The curvature of the energy in N for atoms coupled to cavities on two triangles that share a side

The bonds ⟨ij⟩ are 1–2, 1–3, 2–3, 2–4, 3–4. N bosonic excitations hop by −Σ t(bᵢ†bⱼ + bⱼ†bᵢ). On sites 1 and 4 a two-level atom holds at most one, at energy δ, and elsewhere a cavity holds any number, at energy 0. With E(N) the lowest eigenvalue, is G = E(N + 1) + E(N − 1) − 2E(N) positive?
  (a) N = 2; t = 2 on 2–3 and 1 elsewhere; δ = −1
  (b) N = 2; t = 1; δ = −8

Bounds are rounded outwards (lower ones down, upper ones up). Percentages come from the rounded numbers as printed.

(a) Take N = 1. Use the symmetric wavefunction ψ of the N positions, labelled by the sites' occupations. A hop from a site with n bosons then carries a factor n. No off-diagonal element is positive, so by Perron–Frobenius some ground state is nonnegative and has every symmetry. Up to the site permutations (1 4) and (2 3), the amplitudes (with their weights) are ψ₁ on 1000 (2), ψ₂ on 0100 (2). The weight w counts the configurations that share an amplitude, times N!/Π nᵢ!. H is symmetric for the squared norm Σ wψ², and ⟨H⟩ = Σ wψ(Hψ)/Σ wψ². On the amplitudes, H acts as
  (Hψ)₁ = −ψ₁ − 2ψ₂
  (Hψ)₂ = −2ψ₁ − 2ψ₂
For any positive ψ, the lowest level is a weighted average of the entry-by-entry ratios Hψ/ψ, as the overlap of ψ with that nonnegative ground state shows. So the least ratio is a lower bound (Barta), while ⟨H⟩ is an upper bound. ψ = (25, 32) gives Hψ = (−89, −114), with ratios of about −3.56, −3.56. The least gives E(1) ≥ −57/16 = −3.5625, and ⟨H⟩ = (−4450 − 7296)/(1250 + 2048) = −5873/1649 ≤ −3.5615.

Take N = 2. The amplitudes (with their weights) are ψ₁ on 1100 (8), ψ₂ on 1001 (2), ψ₃ on 0200 (2), ψ₄ on 0110 (2). Now
  (Hψ)₁ = −3ψ₁ − ψ₂ − ψ₃ − ψ₄
  (Hψ)₂ = −4ψ₁ − 2ψ₂
  (Hψ)₃ = −4ψ₁ − 4ψ₄
  (Hψ)₄ = −4ψ₁ − 4ψ₃
ψ = (20, 17, 29, 29) gives Hψ = (−135, −114, −196, −196), with ratios of about −6.75, −6.71, −6.76, −6.76. The least gives E(2) ≥ −196/29 ≥ −6.7587, and ⟨H⟩ = (−21600 − 3876 − 11368 − 11368)/(3200 + 578 + 1682 + 1682) ≤ −6.7504.

Take N = 3. The amplitudes (with their weights) are ψ₁ on 1200 (12), ψ₂ on 1110 (12), ψ₃ on 1101 (12), ψ₄ on 0300 (2), ψ₅ on 0210 (6). Now
  (Hψ)₁ = −ψ₁ − 4ψ₂ − 2ψ₃ − ψ₄ − ψ₅
  (Hψ)₂ = −4ψ₁ − ψ₂ − 2ψ₃ − 2ψ₅
  (Hψ)₃ = −2ψ₁ − 2ψ₂ − 4ψ₃
  (Hψ)₄ = −6ψ₁ − 6ψ₅
  (Hψ)₅ = −2ψ₁ − 4ψ₂ − 2ψ₄ − 4ψ₅
ψ = (24, 24, 17, 39, 39) gives Hψ = (−232, −232, −164, −378, −378), with ratios of about −9.67, −9.67, −9.65, −9.69, −9.69. The least gives E(3) ≥ −126/13 ≥ −9.6924, and ⟨H⟩ = (−66816 − 66816 − 33456 − 29484 − 88452)/(6912 + 6912 + 3468 + 3042 + 9126) ≤ −9.6749.

Hence G ≥ −9.6924 − 3.5625 − 2·(−6.7504) = 0.2459 and G ≤ −9.6749 − 3.5615 − 2·(−6.7587) = 0.281, a range of 13% of the uncertified numerical value 0.265. So G > 0, and at any chemical potential μ strictly between −3.1879 and −2.942, E − μN is lower at N = 2 than at 1 or 3.

(b) Take N = 1. Up to the site permutations (1 4) and (2 3), the amplitudes (with their weights) are ψ₁ on 1000 (2), ψ₂ on 0100 (2). Now
  (Hψ)₁ = −8ψ₁ − 2ψ₂
  (Hψ)₂ = −2ψ₁ − ψ₂
ψ = (15, 4) gives Hψ = (−128, −34), with ratios of about −8.53, −8.5. The least gives E(1) ≥ −128/15 ≥ −8.5334, and ⟨H⟩ = (−3840 − 272)/(450 + 32) = −2056/241 ≤ −8.5311.

Take N = 2. The amplitudes (with their weights) are ψ₁ on 1100 (8), ψ₂ on 1001 (2), ψ₃ on 0200 (2), ψ₄ on 0110 (2). Now
  (Hψ)₁ = −9ψ₁ − ψ₂ − ψ₃ − ψ₄
  (Hψ)₂ = −4ψ₁ − 16ψ₂
  (Hψ)₃ = −4ψ₁ − 2ψ₄
  (Hψ)₄ = −4ψ₁ − 2ψ₃
ψ = (3, 20, 1, 1) gives Hψ = (−49, −332, −14, −14), with ratios of about −16.33, −16.6, −14, −14. The least gives E(2) ≥ −83/5 = −16.6, and ⟨H⟩ = (−1176 − 13280 − 28 − 28)/(72 + 800 + 2 + 2) = −3628/219 ≤ −16.5662.

Take N = 3. The amplitudes (with their weights) are ψ₁ on 1200 (12), ψ₂ on 1110 (12), ψ₃ on 1101 (12), ψ₄ on 0300 (2), ψ₅ on 0210 (6). Now
  (Hψ)₁ = −8ψ₁ − 2ψ₂ − 2ψ₃ − ψ₄ − ψ₅
  (Hψ)₂ = −2ψ₁ − 8ψ₂ − 2ψ₃ − 2ψ₅
  (Hψ)₃ = −2ψ₁ − 2ψ₂ − 17ψ₃
  (Hψ)₄ = −6ψ₁ − 3ψ₅
  (Hψ)₅ = −2ψ₁ − 4ψ₂ − ψ₄ − 2ψ₅
ψ = (5, 5, 18, 2, 2) gives Hψ = (−90, −90, −326, −36, −36), with ratios of about −18, −18, −18.11, −18, −18. The least gives E(3) ≥ −163/9 ≥ −18.1112, and ⟨H⟩ = (−5400 − 5400 − 70416 − 144 − 432)/(300 + 300 + 3888 + 8 + 24) ≤ −18.0955.

Hence G ≥ −18.1112 − 8.5334 − 2·(−16.5662) = 6.4878 and G ≤ −18.0955 − 8.5311 − 2·(−16.6) = 6.5734, a range of 1.3% of the numerical value 6.513. So G > 0, and at any chemical potential μ strictly between −8.0328 and −1.545, E − μN is lower at N = 2 than at 1 or 3.